A stack of three layers of electrons

Fermions with the Coulomb interaction fill parallel planes, each with density 1/(πr_s²) and a neutralizing background in that plane, with no tunnelling. In Hartree units, we bound the ground-state energy per particle, ε, for d = 0.5, 0.8 and 2.

Layer | Height z | Charge | r_s | Flavours | Principal masses
1 | 0 | −1 | 0.6 | 2 | 1, 2
2 | d | −1 | 0.8 | 6 | 1, 2
3 | 2d | −1 | 1.5 | 4 | 1

Bounds on ε are rounded outwards (lower ones down, upper ones up). Gaps and the trial's gain come from the printed numbers.

A layer with ν flavours has kinetic energy at least t = 1/(ν m r_s²), and its Fermi sea has the exchange energy −8/(3π√ν r_s), with m the masses' geometric mean and exchange reduced by the ellipse. From above, each layer is independently a sea, a polarized sea or a crystal (a polarized determinant of Gaussians on a triangular lattice). Let x be its share of the particles.

Layer | Share x | t | Exchange | Best state | Kinetic | Potential
1 | 400/689 | 0.98209 | −0.993 | sea | 0.9821 | −0.9929
2 | 225/689 | 0.18414 | −0.430 | sea | 0.1841 | −0.4299
3 | 64/689 | 0.11111 | −0.283 | sea | 0.1111 | −0.2829
So Σxt = 0.64061 and ε ≤ −0.102.

From below (Onsager, Lieb–Narnhofer), smear each charge of layer i, and its background, over a ball of radius Rᵢ, and let zᵢⱼ be the layers' distances. By Newton's theorem that can only lower repulsion. The smeared energy is positive, once the self-energies 3x/(5R) are added. A sheet's potential is −2πn|z|, so unsmearing the backgrounds costs xᵢ⟨|zᵢⱼ + h − h′| − zᵢⱼ⟩/r_s,j² for each ordered pair of layers, h and h′ being heights in their balls. Within a layer that's 18xR/(35r_s²). For hollow shells 3/5 and 18/35 become 1/2 and 2/3.

d = 0.5 | 1 | 2 | 3
R | 0.58 | 0.62 | 0.85
R/r_s | 0.97 | 0.78 | 0.57
self-energy | 0.60057 | 0.31603 | 0.06557
own background | 0.48103 | 0.16270 | 0.01805
The overlap 1–2 (0.58 + 0.62 > 0.5) costs 0.05687, 2–3 (0.62 + 0.85 > 0.5) costs 0.01991 and 1–3 (0.58 + 0.85 > 1) costs 0.00094. So ε ≥ 0.64061 − 0.98217 − 0.66178 − 0.07772, which certifies −1.082.

d = 0.8 | 1 | 2 | 3
R | 0.62 | 0.74 | 1.03
R/r_s | 1.0 | 0.93 | 0.69
self-energy | 0.56182 | 0.26478 | 0.05411
own background | 0.51420 | 0.19419 | 0.02187
The overlap 1–2 (0.62 + 0.74 > 0.8) costs 0.01316 and 2–3 (0.74 + 1.03 > 0.8) costs 0.01052. The remaining overlap 1–3 costs less than 0.00001. So ε ≥ 0.64061 − 0.88071 − 0.73026 − 0.02369, which certifies −0.995.

d = 2 | 1 | 2 | 3
R | 0.65 | 0.86 | 1.59
R/r_s | 1.1 | 1.1 | 1.1
self-energy | 0.53589 | 0.22783 | 0.03505
own background | 0.53908 | 0.22568 | 0.03376
The overlap 2–3 (0.86 + 1.59 > 2) costs 0.00009. So ε ≥ 0.64061 − 0.79877 − 0.79852 − 0.00009, which certifies −0.957.

ε ≥ | d = 0.5 | d = 0.8 | d = 2
equal shells | −1.168 (R = 0.49) | −1.078 (R = 0.54) | −1.059 (R = 0.59)
unequal shells | −1.156 | −1.058 | −1.020
unequal balls | −1.082 | −0.995 | −0.957
best gap/0.743, the trial's gain over Σxt | 132% | 120% | 115%